The vorticity at which a superconducting ring nucleates in a uniform field

The linearized Ginzburg–Landau operator H = (−i∇ − A)² acts on the continuum ring 1/2 < r < 1, with ∂ψ/∂r = 0 at r = 1/2 and ∂ψ/∂r = 0 at r = 1. The field is B = 14, in the hole too, so A_φ = 7r. Which angular factor e^(imφ) has the lowest level E, and what is E?

Bounds are rounded outwards (lower ones down, upper ones up). Gaps come from the printed numbers.

The enclosed flux is Φ = 7r² quanta, and sector m has the potential (m − Φ)²/r². Since 1.75 ≤ Φ ≤ 7, any m < 1 or m > 7 has a higher potential everywhere than the nearer of those two, and can't be lowest. Put r = 1/2 + ½x and call the radial function f(x). For f > 0 obeying the boundary conditions, a sector's lowest level lies within the range of Hf/f (Barta). When its numerator and denominator are expanded in x^j(1 − x)^(n − j), with n the larger degree, Hf/f is a weighted mean of the ratios of their coefficients. Numerical solutions suggest separating the sectors at 4.5.

m = 4: Hf = [−(16 + 32x + 16x²)f″ − (16 + 16x)f′ + (81 − 252x + 70x² + 196x³ + 49x⁴)f]/(4 + 8x + 4x²), with f′(1) = 0 and f′(0) = 0.
  f = 9 + 18x² − 41x³ + 38x⁴ − 21x⁵ + 9x⁶ − 2x⁷, f′ = 36x − 123x² + 152x³ − 105x⁴ + 54x⁵ − 14x⁶,
  Hf/f = (153 − 60x + 3480x² − 10493x³ + 16183x⁴ − 10379x⁵ − 745x⁶ + 3107x⁷ − 1120x⁸ + 595x⁹ + 49x¹⁰ − 98x¹¹)/(36 + 72x + 108x² − 20x³ − 104x⁴ + 56x⁵ + 20x⁶ − 20x⁷ + 20x⁸ − 8x⁹).
The ratios are 153/36 ≈ 4.25, 1623/468 ≈ 3.47, 11295/2808 ≈ 4.02, 43372/10132 ≈ 4.28, 100809/24144 ≈ 4.18, 159504/39592 ≈ 4.03, 183262/45436 ≈ 4.03, 151962/36488 ≈ 4.16, 85440/20152 ≈ 4.24, 29776/7336 ≈ 4.06, 6048/1600 ≈ 3.78, 672/160 ≈ 4.20, all below 4.5.

m = 1: Hf = [−(16 + 32x + 16x²)f″ − (16 + 16x)f′ + (9 + 84x + 238x² + 196x³ + 49x⁴)f]/(4 + 8x + 4x²).
  f = 3 − 3x² + 2x³, f′ = −6x + 6x²,
  Hf/f = (123 + 348x + 399x² + 66x³ − 399x⁴ − 112x⁵ + 245x⁶ + 98x⁷)/(12 + 24x − 16x³ + 4x⁴ + 8x⁵).
The ratios are 123/12 ≈ 10.25, 1209/108 ≈ 11.19, 5070/396 ≈ 12.80, 11586/764 ≈ 15.16, 15120/840 ≈ 18.00, 10880/536 ≈ 20.30, 4032/192 ≈ 21.00, 768/32 ≈ 24.00, all above 4.5.

m = 2: Hf = [−(16 + 32x + 16x²)f″ − (16 + 16x)f′ + (1 − 28x + 182x² + 196x³ + 49x⁴)f]/(4 + 8x + 4x²).
  f = 3 − 3x² + 2x³, f′ = −6x + 6x²,
  Hf/f = (99 + 12x + 255x² + 386x³ − 455x⁴ − 224x⁵ + 245x⁶ + 98x⁷)/(12 + 24x − 16x³ + 4x⁴ + 8x⁵).
The ratios are 99/12 ≈ 8.25, 705/108 ≈ 6.53, 2406/396 ≈ 6.08, 5306/764 ≈ 6.95, 7344/840 ≈ 8.74, 5536/536 ≈ 10.33, 2016/192 ≈ 10.50, 416/32 ≈ 13.00, all above 4.5.

m = 3: Hf = [−(16 + 32x + 16x²)f″ − (16 + 16x)f′ + (25 − 140x + 126x² + 196x³ + 49x⁴)f]/(4 + 8x + 4x²).
  f = 9 + x² − 15x³ + 19x⁴ − 9x⁵ + 2x⁶, f′ = 2x − 45x² + 76x³ − 45x⁴ + 12x⁵,
  Hf/f = (193 + 84x + 1047x² − 2223x³ + 3798x⁴ − 3091x⁵ − 339x⁶ + 1575x⁷ − 581x⁸ − 49x⁹ + 98x¹⁰)/(36 + 72x + 40x² − 52x³ − 40x⁴ + 56x⁵ + 12x⁶ − 20x⁷ + 8x⁸).
The ratios are 193/36 ≈ 5.361, 2014/432 ≈ 4.662, 10488/2308 ≈ 4.544, 32337/7180 ≈ 4.504, 65139/14324 ≈ 4.548, 90866/19108 ≈ 4.755, 87775/17304 ≈ 5.073, 56312/10576 ≈ 5.325, 22512/4220 ≈ 5.335, 4992/1008 ≈ 4.952, 512/112 ≈ 4.571, all above 4.5.

m = 5: Hf = [−(16 + 32x + 16x²)f″ − (16 + 16x)f′ + (169 − 364x + 14x² + 196x³ + 49x⁴)f]/(4 + 8x + 4x²).
  f = 3 + 13x² − 22x³ + 19x⁴ − 14x⁵ + 8x⁶ − 2x⁷, f′ = 26x − 66x² + 76x³ − 70x⁴ + 48x⁵ − 14x⁶,
  Hf/f = (91 − 228x + 3039x² − 8726x³ + 12924x⁴ − 8546x⁵ + 1343x⁶ + 768x⁷ − 973x⁸ + 854x⁹ − 98x¹¹)/(12 + 24x + 64x² + 16x³ − 48x⁴ + 8x⁵ − 4x⁶ + 16x⁸ − 8x⁹).
The ratios are 91/12 ≈ 7.58, 773/156 ≈ 4.96, 5764/964 ≈ 5.98, 23380/3652 ≈ 6.40, 55190/9224 ≈ 5.98, 87032/16080 ≈ 5.41, 100315/19588 ≈ 5.12, 85877/16604 ≈ 5.17, 51224/9588 ≈ 5.34, 19008/3604 ≈ 5.27, 4032/800 ≈ 5.04, 448/80 ≈ 5.60, all above 4.5.

m = 6: Hf = [−(16 + 32x + 16x²)f″ − (16 + 16x)f′ + (289 − 476x − 42x² + 196x³ + 49x⁴)f]/(4 + 8x + 4x²).
  f = 1 + 5x² − 6x³ + 2x⁴, f′ = 10x − 18x² + 8x³,
  Hf/f = (129 − 380x + 2139x² − 3950x³ + 2761x⁴ + 280x⁵ − 1015x⁶ + 98x⁷ + 98x⁸)/(4 + 8x + 24x² + 16x³ − 20x⁴ − 8x⁵ + 8x⁶).
The ratios are 129/4 ≈ 32.25, 652/40 ≈ 16.30, 3091/192 ≈ 16.10, 8128/552 ≈ 14.72, 10826/980 ≈ 11.05, 8528/1056 ≈ 8.08, 4608/664 ≈ 6.94, 1408/224 ≈ 6.29, 160/32 ≈ 5.00, all above 4.5.

m = 7: Hf = [−(16 + 32x + 16x²)f″ − (16 + 16x)f′ + (441 − 588x − 98x² + 196x³ + 49x⁴)f]/(4 + 8x + 4x²).
  f = 1 + 9x² − 6x³, f′ = 18x − 18x²,
  Hf/f = (153 − 876x + 4735x² − 6878x³ + 2695x⁴ + 2352x⁵ − 735x⁶ − 294x⁷)/(4 + 8x + 40x² + 48x³ − 12x⁴ − 24x⁵).
The ratios are 153/4 ≈ 38.25, 195/36 ≈ 5.42, 2692/172 ≈ 15.65, 9012/508 ≈ 17.74, 10368/880 ≈ 11.78, 6592/832 ≈ 7.92, 4032/384 ≈ 10.50, 1152/64 ≈ 18.00, all above 4.5.

So the ground state has m = 4. Polynomials fitted to flatten Hf/f about the numerical energies, checked exactly, for it and for m = 3, which lies about 0.801 higher:
degree | E ≥ | E ≤ | m = 3 level ≥ | ≤ | E's gap/splitting | seconds
3 | −2 | 16 | 2.5 | 11.8 | 22 | 0.01
4 | 2.3 | 6.0 | 3.5 | 6.4 | 4.6 | 0.01
6 | 3.92 | 4.24 | 4.852 | 4.891 | 0.40 | 0.02
8 | 4.051 | 4.088 | 4.864 | 4.877 | 0.046 | 0.03
11 | 4.06878 | 4.06937 | 4.87039 | 4.87055 | 7.4e-4 | 0.04
15 | 4.0690713 | 4.0690732 | 4.87047122 | 4.87047163 | 2.4e-6 | 0.06

The candidate sectors' lowest levels are about 16.169 (m = 1), 8.643 (m = 2), 4.870 (m = 3), 4.069 (m = 4), 5.450 (m = 5), 8.557 (m = 6) and 13.325 (m = 7). The commutator bound H ≥ B would claim 14, which is false here: it omits a boundary term.

The lowest sector as B is scaled:
factor | m | lower | upper
0.3 | 1 | 0.4031 | 0.4032
0.55 | 2 | 1.2496 | 1.2497
0.85 | 3 | 3.0056 | 3.0057
1 | 4 | 4.0690 | 4.0691
1.1 | 4 | 4.9038 | 4.9039